Classical Heisenberg spins on the Shastry–Sutherland lattice, with J₁, J₂, J₅, J₆ and J₇

The infinite Shastry–Sutherland lattice has sites (1,−2), (−2,−1), (2,1), (−1,2), repeated with periods (6,0) and (0,6), with metric R² = x² + y². Each site has a classical unit vector S in three dimensions, and H = Σ J Sᵢ·Sⱼ, counting each pair once, with couplings labelled by symmetry class.

class | R² | example | pairs per site
1 | 8 | (4,−1) to (2,1) | 1/2
2 | 10 | (2,1) to (−1,2) | 2
5 | 34 | (1,−2) to (−4,1) | 2
6 | 36 | (−4,1) to (2,1) | 2
7 | 58 | (−5,−2) to (2,1) | 2

Bound the ground-state energy per site, E₀, for (J₁, J₂, J₅, J₆, J₇) = (6, 3, 1, −2, 1), (−10, −9, 3, 1, 1), (−10, 7, −2, 2, 1) and (6, 1, 1, 1, −1).

Decimal bounds are rounded outwards (lower ones down, upper ones up). Gaps come from the printed bounds.

The Luttinger–Tisza method relaxes |S| = 1 on every site to ⟨|S|²⟩ = 1 on average. The energy is then a quadratic form in Fourier modes, so E₀ ≥ min λ(k), where λ is the lowest eigenvalue of Λ = ½ Σ J e^(ik·r), summed over the separations r from one sublattice to another. Here k·r = ux + vy, and the sublattices are those of (2,1), (1,−2), (−1,2) and (−2,−1). The nonzero upper entries are
Λ₁₁ = Λ₂₂ = Λ₃₃ = Λ₄₄ = J₆(cos 6u + cos 6v)
Λ₁₂ = Λ₃₄ = (1/2)J₂(e^(i(−u+3v)) + e^(i(−u−3v))) + (1/2)J₅(e^(i(5u+3v)) + e^(i(5u−3v))) + (1/2)J₇(e^(i(−7u+3v)) + e^(i(−7u−3v)))
Λ₁₃ = Λ₂₄ = (1/2)J₂(e^(i(3u+v)) + e^(i(−3u+v))) + (1/2)J₅(e^(i(3u−5v)) + e^(i(−3u−5v))) + (1/2)J₇(e^(i(3u+7v)) + e^(i(−3u+7v)))
Λ₁₄ = (1/2)J₁ e^(i(2u−2v))
Λ₂₃ = (1/2)J₁ e^(i(−2u−2v))

Symmetric points of the zone, with some exact eigenvalues, are:
k₁ = (0°, 0°): (J₁ − 4J₂ − 4J₅ + 4J₆ − 4J₇)/2, (4J₆ − J₁)/2 (×2), (J₁ + 4J₂ + 4J₅ + 4J₆ + 4J₇)/2
k₂ = (30°, 0°)
k₃ = (30°, 30°): (−J₁ − 4J₆)/2 (×2), (J₁ − 4J₆)/2 (×2)

For (6, 3, 1, −2, 1), in terms of each class's mean C = ⟨Sᵢ·Sⱼ⟩, the energy per site is E = 3C₁ + 6C₂ + 2C₅ − 4C₆ + 2C₇ ≥ −17. A squared sum of the spins a, b, c, … of a cluster is never negative, and averaging it over the cluster's symmetry images constrains these means. Brackets give the classes of its pairs. Elaborate squares can do better than simple ones, but are listed only where they match the best bound from λ.
On the triangle a (−4,1), b (2,1), c (1,4) [bc in class 2; ac in 5; ab in 6], ⟨|2b + c − a|²⟩ = 6 + 4C₂ − 2C₅ − 4C₆, so L₁ = 3 + 2C₂ − C₅ − 2C₆ ≥ 0.
On the 4-site cluster a (4,−1), b (2,1), c (−1,2), d (1,4) [ab, cd in 1; bc, bd in 2; ac, ad in 5], ⟨|a + b + c + d|²⟩ = 4 + 4C₁ + 4C₂ + 4C₅, so L₂ = 1 + C₁ + C₂ + C₅ ≥ 0. So E + 11 = L₁ + 3L₂ + (1 + C₂) + 2(1 − C₆) + 2(1 + C₇) ≥ 0.
In floating point, λ = −11, −3.1623, 1 at the symmetric points. The least found is −11, at k₁.
Collinear spins at azimuth k·r + φ on the site at r (one φ for each sublattice), with k = (0°, 0°), φ = (0°, 180°, 180°, 0°), all at polar angle 90° (as whenever none is given), have C = (1, −1, −1, 1, −1) and E = −11. So E₀ = −11. Relative to the size of the upper bound, the gaps were 55% (bonds) and 0 (squares). The lower bound used only ⟨|S|²⟩ = 1, so it holds for every mode. The uniform mode has eigenvalue 9, so at magnetization M, E ≥ −11 + 20M², and a field h ≥ 40, which adds −hM, saturates the spins.

For (−10, −9, 3, 1, 1), E = −5C₁ − 18C₂ + 6C₅ + 2C₆ + 2C₇ ≥ −33.
On the sites of L₂, L₃ = ⟨|a − 2b + c + d|²⟩ = 7 − 2C₁ − 8C₂ + 4C₅ ≥ 0.
On a (−4,1), b (2,1), c (−1,2), d (1,4) [cd in 1; ac, bc, bd in 2; ad in 5; ab in 6], L₄ = ⟨|a + b − 2c + d|²⟩ = 7 − 4C₁ − 6C₂ + 2C₅ + 2C₆ ≥ 0.
On a (1,−2), b (2,1), c (8,1), d (1,4) [ab, bd in 2; ad, bc in 6; ac, cd in 7], L₅ = ⟨|a − 2b + c + d|²⟩ = 7 − 8C₂ − 2C₆ + 4C₇ ≥ 0.
On (1,−2), (2,1), (1,4) [ab, bc in 2; ac in 6], L₆ = ⟨|a − b + c|²⟩ = 3 − 4C₂ + 2C₆ ≥ 0.
On a (1,−2), b (2,1), c (5,2), d (−2,5) [ab, bc in 2; ac, bd in a further class 4, with R² = 32; ad, cd in 7], ⟨|a − b + c + d|²⟩ = 4 − 4C₂ + 4C₇, so L₇ = 1 − C₂ + C₇ ≥ 0. So E + 101/6 = (7/6)L₃ + (2/3)L₄ + (1/6)L₅ + (1/2)L₆ + (4/3)L₇ ≥ 0.
Here λ = −13, −13.9284, −7 at the symmetric points. The least found is −15.7714, at k = (21.1°, 0°). A grid of N steps along each reciprocal period misses at most B(2π/N)²/8, where B sums bounds on Λ's second derivatives in those phases. With B = 17, the grids N = 8, 64, 8192 (refined only where needed, in interval arithmetic) have the least λ = −15.7312, −15.7671, −15.77136, and so prove E₀ ≥ −17.1, −15.788, −15.7714, in 0.1 s.
Coplanar spins with k = (0°, −21.1°), φ = (0°, 0°, 9.2°, 9.2°) have C = (0.6239, 0.7139, 0.0157, 0.2019, −0.1498) and E ≤ −15.7713. So −15.7714 ≤ E₀ ≤ −15.7713. The gaps were 109% (bonds), 6.7% (squares) and 0.00063% (Luttinger–Tisza, all from the grid and rounding).

For (−10, 7, −2, 2, 1), E = −5C₁ + 14C₂ − 4C₅ + 4C₆ + 2C₇ ≥ −29.
On the parallelogram a (−5,−2), b (1,−2), c (−4,1), d (2,1) [ac, bd in 2; bc in 5; ab, cd in 6; ad in 7], ⟨|a − b + c − d|²⟩ = 4 + 4C₂ − 2C₅ − 4C₆ − 2C₇, so L₈ = 2 + 2C₂ − C₅ − 2C₆ − C₇ ≥ 0.
On the sites of L₆, ⟨|a + 2b + c|²⟩ = 6 + 8C₂ + 2C₆, so L₉ = 3 + 4C₂ + C₆ ≥ 0.
On the sites of L₂, L₁₀ = ⟨|2b + c + d − a|²⟩ = 7 − 2C₁ + 8C₂ − 4C₅ ≥ 0.
On a (−2,−1), b (2,1), c (−1,2), d (5,2), e (1,4) [ce in 1; ac, bc, bd, be in 2; ab, de in a further class 3, with R² = 20; ae in 5; cd in 6; ad in 7], ⟨|a + b + 2c + d − e|²⟩ = 8 − 4C₁ + 8C₂ − 2C₅ + 4C₆ + 2C₇, so L₁₁ = 4 − 2C₁ + 4C₂ − C₅ + 2C₆ + C₇ ≥ 0.
On the sites of L₅, ⟨|a + b + c + d|²⟩ = 4 + 4C₂ + 4C₆ + 4C₇, so L₁₂ = 1 + C₂ + C₆ + C₇ ≥ 0. So E + 40/3 = (1/2)L₈ + (1/3)L₉ + (1/3)L₁₀ + (13/6)L₁₁ + (1/3)L₁₂ ≥ 0.
Here λ = −13, −9.4340, −9 at the symmetric points. The least found is −13.1056, at k = (8.5°, 8.5°). With B = 16, the grids N = 8, 64, 8192 have the least λ = −13.1006, −13.1055, −13.10556, and so prove E₀ ≥ −14.4, −13.125, −13.1056, in 0.1 s. The eigenvector there would need |S|² = (1.09, 0.91, 0.91, 1.09) on the sublattices.
Coplanar spins with k = (7.1°, 7.1°), φ = (0°, −171.7°, 171.7°, 0°) have C = (0.85355, −0.93149, −0.67246, 0.73610, −0.69887) and E ≤ −13.0721. So −13.1056 ≤ E₀ ≤ −13.0721. The gaps were 122% (bonds), 2.0% (squares) and 0.26% (Luttinger–Tisza).

For (6, 1, 1, 1, −1), E = 3C₁ + 2C₂ + 2C₅ + 2C₆ − 2C₇ ≥ −11.
On the sites of L₅, ⟨|b + c − a − d|²⟩ = 4 − 4C₂ + 4C₆ − 4C₇, so L₁₃ = 1 − C₂ + C₆ − C₇ ≥ 0.
On the rectangle a (5,−4), b (7,−2), c (−1,2), d (1,4) [ab, cd in 1; ac, bd in a further class 9, with R² = 72; ad, bc in a further class 10, with R² = 80], ⟨|a + b − c − d|²⟩ = 4 + 4C₁ − 4C₉ − 4C₁₀, so 1 + C₁ − C₉ − C₁₀ ≥ 0. On a (5,−4), b (−2,−1), c (2,1), d (−1,2), e (5,2), f (1,4) [df in 1; bd, cd, ce, cf in 2; bc, ef in 3; ac, bf in 5; ae, de in 6; ab, be in 7; ad in 9; af in 10], ⟨|a − b + c + d + e + f|²⟩ = 6 + 2C₁ + 4C₂ + 4C₆ − 4C₇ + 2C₉ + 2C₁₀, so 3 + C₁ + 2C₂ + 2C₆ − 2C₇ + C₉ + C₁₀ ≥ 0. Adding these two cancels C₉ and C₁₀ and leaves 4 + 2C₁ + 2C₂ + 2C₆ − 2C₇ ≥ 0, or L₁₄ = 2 + C₁ + C₂ + C₆ − C₇ ≥ 0. So E + 5 = 2L₂ + L₁₃ + L₁₄ ≥ 0.
Here λ = −1, −3.1623, −5 at the symmetric points. The least found is −5, at k₃.
Coplanar spins with k = (30°, 30°), φ = (0°, 180°, 120°, 180°) have C = (−1, 0, 0, −1, 0) and E = −5. So E₀ = −5. The gaps were 120% (bonds) and 0 (squares).